When does a Dirac level dive? Critical couplings of a Gaussian charge

In the continuum in three dimensions (ħ = c = 1, unit mass), the radial Dirac equations are G′ + κG/r = (1 + E − V)F and F′ − κF/r = (1 − E + V)G. Here V = −ζf, with f = erf(0.4r)/r. For κ = −1, 1 and −2, bound the ζ at which the lowest level reaches the lower continuum, E = −1. Errors are relative to that ζ.

Bounds are rounded outwards (lower ones down, upper ones up). Errors come from the printed numbers.

At E = −1, eliminating F leaves the form ∫[(G′ + κG/r)²/(ζf) + (2 − ζf)G²] dr, which is positive until the level dives. Completing the square with any y(r) gives ζ ≥ inf L, where L = (2 + y′ − 2κy/r)/((1 + y²)f). Setting the form to zero for a trial G, with averages in G², gives ζ ≤ (1 + √(1 + PK))/P, with P = ⟨f⟩ and K = ⟨(G′/G + κ/r)²/f⟩. From a simple start, and with coefficients from convex optimization, each step adds the term that does best and can be rounded and proved in interval arithmetic, with near ties going to the shorter formula. A few of the others, picked by rank, are compared with it, using unrounded and uncertified optima. The tables give L at a few radii, the lower bound's error, and the time to round and prove it. Errors are measured from the middle of a validated node count's interval.

Take κ = −1.
1. With y = 0.3, L = (2 + 0.6/r)/(1.09f) ≥ 5.45, tightest at r ≈ 1.4.
2. Adding r/√(25 + r²) removes 90% of the error. That gain would be 97% as large with ln(1 + 0.2r) and 38% with r e^(−r). The constant drops out. With y = 1.2r/√(25 + r²), y′ + 2y/r = 1.2(75 + 2r²)/(25 + r²)^(3/2) and L ≥ 5.923, tightest at r ≈ 1.7.
3. Adding r/(25 + r²) removes 98% of the error. That gain would be 65% as large with r/√(4 + r²) and under 1% with √r. With y = 2.44r/√(25 + r²) − 6.398r/(25 + r²), y′ + 2y/r = 2.44(75 + 2r²)/(25 + r²)^(3/2) − 6.398(75 + r²)/(25 + r²)² and L ≥ 5.9737, tightest at r ≈ 0 and 2.1.
4. Adding r/(4 + r²) removes 88% of the error. That gain would be 99% as large with r/√(4 + r²) and 57% with r/(0.05 + r). With y = 2.5r/√(25 + r²) − 6.751r/(25 + r²) + 0.00953r/(4 + r²), y′ + 2y/r = 2.5(75 + 2r²)/(25 + r²)^(3/2) − 6.751(75 + r²)/(25 + r²)² + 0.00953(12 + r²)/(4 + r²)² and L ≥ 5.97481, tightest at r ≈ 1.1 and 2.3.
A node count gives 5.974966 < ζ < 5.974967.
step | L(0.3) | L(0.85) | L(1.5) | L(2.3) | L(4) | error | time
1 | 8.17 | 5.71 | 5.47 | 5.91 | 8.08 | 8.8% | 9 ms
2 | 6.019 | 5.979 | 5.929 | 5.959 | 6.529 | 0.87% | 40 ms
3 | 5.9739 | 5.9747 | 5.9746 | 5.9739 | 5.9936 | 0.021% | 70 ms
4 | 5.97531 | 5.97487 | 5.97489 | 5.97482 | 5.97774 | 0.0026% | 0.1 s
G = r e^(−0.89r) has P ≈ 0.386089 and K = ⟨0.89²/f⟩ ≈ 2.11008, so ζ ≤ 6.08 (1.8%). G = r e^(−0.25r²) has P ≈ 0.392851 and K = ⟨(0.5r)²/f⟩ ≈ 2.11054, so ζ ≤ 5.989 (0.23%).

Take κ = 1.
1. With y = −0.3, L = (2 + 0.6/r)/(1.09f) ≥ 5.45, tightest at r ≈ 1.4.
2. Adding 1/√r removes 94% of the error. That gain would be 98% as large with r/(1 + r). With y = 1.43 − 2.227/√r, y′ − 2y/r = −2.86/r + 5.5675/r^(3/2) and L ≥ 6.694, tightest at r ≈ 0.78 and 2.2.
3. Adding r e^(−0.5r) removes 64% of the error. That gain would be 81% as large with r/(4 + r²). With y = 1.8 − 2.36/√r − 0.353r e^(−0.5r), y′ − 2y/r = −3.6/r + 5.9/r^(3/2) + 0.1765(2 + r)e^(−0.5r) and L ≥ 6.742, tightest at r ≈ 1.1 and 2.5.
A node count gives 6.76958 < ζ < 6.76959.
step | L(0.4) | L(1) | L(1.8) | L(2.6) | L(4) | error | time
1 | 7.17 | 5.57 | 5.57 | 6.20 | 8.08 | 19% | 7 ms
2 | 7.010 | 6.720 | 6.717 | 6.730 | 7.377 | 1.1% | 60 ms
3 | 7.176 | 6.745 | 6.751 | 6.745 | 6.854 | 0.41% | 90 ms
G = r² e^(−1.2r) has P ≈ 0.363613 and K = ⟨(3/r − 1.2)²/f⟩ ≈ 3.36695, so ζ ≤ 6.852 (1.2%). G = r³ e^(−1.7r) has P ≈ 0.365448 and K = ⟨(4/r − 1.7)²/f⟩ ≈ 3.22492, so ζ ≤ 6.7753 (0.084%).

Take κ = −2.
1. With y = 0.4, L = (2 + 1.6/r)/(1.16f) ≥ 6.48, tightest at r ≈ 1.8.
2. Adding r/√(100 + r²) removes 97% of the error. That gain would be 96% as large with r/(100 + r²). The constant drops out. With y = 2.36r/√(100 + r²), y′ + 4y/r = 9.44(125 + r²)/(100 + r²)^(3/2) and L ≥ 6.987, tightest at r ≈ 2.0.
3. Adding r/(4 + r²) removes 62% of the error. That gain would be 97% as large with r/√(4 + r²). With y = 2.42r/√(100 + r²) − 0.041r/(4 + r²), y′ + 4y/r = 9.68(125 + r²)/(100 + r²)^(3/2) − 0.041(20 + 3r²)/(4 + r²)² and L ≥ 6.9981, tightest at r ≈ 0 and 2.2.
A node count gives 7.00478 < ζ < 7.00479.
step | L(0.7) | L(1.3) | L(1.9) | L(2.8) | L(4) | error | time
1 | 8.40 | 6.73 | 6.49 | 7.00 | 8.48 | 7.5% | 9 ms
2 | 7.030 | 7.004 | 6.988 | 7.012 | 7.102 | 0.25% | 40 ms
3 | 7.0045 | 7.0057 | 6.9996 | 7.0056 | 7.0498 | 0.095% | 90 ms
G = r² e^(−1.2r) has P ≈ 0.363613 and K = ⟨1.2²/f⟩ ≈ 4.08012, so ζ ≤ 7.085 (1.1%). G = r³ e^(−1.7r) has P ≈ 0.365448 and K = ⟨(1/r − 1.7)²/f⟩ ≈ 3.94172, so ζ ≤ 7.0112 (0.092%).

The local and trial bounds alone prove that κ = −1 dives before κ = 1, and prove that κ = 1 dives before κ = −2.